How low can the lattice energy of rigid-ion CsGdO₂ be, over all crystal structures?

Ions are modelled as classical hard spheres with central point charges: Cs⁺ of radius 1.7 Å, Gd³⁺ of radius 1 Å and O²⁻ of radius 1.4 Å. Two ions that don't overlap have the energy Z_i Z_j/r, with r in Å, so the unit is e²/(4πε₀ Å), about 14.4 eV. The radii only define a model, which needn't reproduce a real compound. Bound E₀, the infimum of the Ewald energy per formula unit over all periodic arrangements with the composition CsGdO₂, at any density and with any cell.

Bounds are rounded outwards (lower ones down, upper ones up), and the separate crystals' energies up. Gaps come from the printed bounds, as does the final percentage saved, which is rounded up.

Onsager spreads each charge over its ion's surface. By Newton's theorem no pair energy changes, and the total with the self-energies Z²/(2R) is a nonnegative field energy. So E₀ ≥ −(1/1.7 + 9/1 + 8/1.4)/2 ≈ −(0.5882 + 9 + 5.7143)/2 ≥ −7.66. Shells of like sign may overlap, since that only lowers their repulsion. So the cations' shells can grow by δ if the anions' shrink by δ. The best δ solves 1/(1.7 + δ)² + 9/(1 + δ)² = 8/(1.4 − δ)², and δ = 0.25 gives E₀ ≥ −(1/1.95 + 9/1.25 + 8/1.15)/2 ≈ −(0.5128 + 7.2 + 6.9565)/2 ≥ −7.34.

The contact distances are Cs–Cs 3.4, Cs–Gd 2.7, Cs–O 3.1, Gd–Gd 2, Gd–O 2.4, O–O 2.8, and the radius ratios are 1.21 and 0.71. Each structure type (or its antitype) below has its free parameters tuned within a range and is shrunk until ions touch. Only the nearest shells are listed.
type | O around Cs | O around Gd | touching, to 0.5% | volume (Å³) | E, at most
α-NaFeO₂ (c/a = 5.52) | 6 at 3.10, 2 at 4.51 | 6 at 2.40, 6 at 4.39 | Cs–O, Gd–O | 79.2 | −6.110
chalcopyrite (c/a = 1.5) | 4 at 3.10, 4 at 4.36 | 4 at 2.43, 4 at 4.76 | Cs–O | 119 | −5.652
γ-LiFeO₂ (c/a = 1.8) | 6 at 3.10–3.14, 8 at 4.97 | 2 at 2.40, 4 at 3.10 | Cs–O, Gd–O | 105 | −5.405
The first is R-3m (hexagonal axes) with a = 3.676 and c/a = 5.522, Cs at (0, 0, 0), Gd at (0, 0, 1/2), O at (0, 0, 0.222). Separate crystals, (1/2) Cs₂O (fluorite type, −1.625 each) + (1/2) Gd₂O₃ (corundum type, −10.427 each), give −6.026.
The α-NaFeO₂ type lies 1.23 above the better smearing bound. Overlapping shells account (from unrounded values) for 0.2% (Cs–Cs), and field energy for the rest.

More generally, replace each pair energy by a smooth h_ij(r) that is no larger beyond contact. If the matrix of Fourier transforms ĥ_ij(k) is positive semidefinite, the sum of h over all pairs and self-pairs is a sum of squares over k, so E₀ ≥ −[h_CsCs(0) + h_GdGd(0) + 2h_OO(0)]/2. A semidefinite program takes h_ij as a Gaussian-smoothed pair energy plus a polynomial in r² times a Gaussian, and interval arithmetic verifies it. Its dual is the relaxed optimum, a set of neighbour shells (uncertified, and counted only above 0.02 neighbours) that no crystal need have. Gaps are relative to the best lattice energy found.
method | O touching Cs | O touching Gd | h_CsCs(0), h_GdGd(0), h_OO(0) | lower bound | gap | seconds (per Gaussian width)
ionic radii | – | – | 0.588, 9.000, 2.857 | −7.66 | 25% | –
shifted radii | – | – | 0.513, 7.200, 3.478 | −7.34 | 20% | –
degree 3 | 4.47 | 11.3 | 0.5170, 6.6009, 3.1072 | −6.667 | 9.1% | 0.8
degree 7 | 2.57 | 10.2 | 0.4713, 6.4772, 3.0822 | −6.557 | 7.3% | 1.2
degree 15 | 2.46 | 10.1 | 0.467, 6.462, 3.082 | −6.547 | 7.2% | 2.5
degree 23 | 2.45 | 10.1 | 0.467, 6.462, 3.082 | −6.547 | 7.2% | 4.8
So −6.547 ≤ E₀ ≤ −6.110.

nearest shells | relaxed optimum | α-NaFeO₂ type
Cs around Cs | 2.97 at 7.76, 7.51 at 8.60 | 6 at 3.68, 6 at 6.37
Gd around Cs | 2.46 at 4.03, 2.02 at 5.47 | 6 at 3.99, 6 at 5.43
O around Cs | 2.45 at 3.10, 6.43 at 5.45 | 6 at 3.10, 2 at 4.51
Gd around Gd | 10.1 at 3.23, 11.2 at 4.66 | 6 at 3.68, 6 at 6.37
O around Gd | 10.1 at 2.40, 29.3 at 4.62 | 6 at 2.40, 6 at 4.39
O around O | 9.84 at 3.01, 15.4 at 4.50 | 3 at 3.09, 6 at 3.68
Without the hard cores between like charges, the gap grows by less than a hundredth of itself.

So forming CsGdO₂ from the separate crystals above can save at most 8.7% of their lattice energy.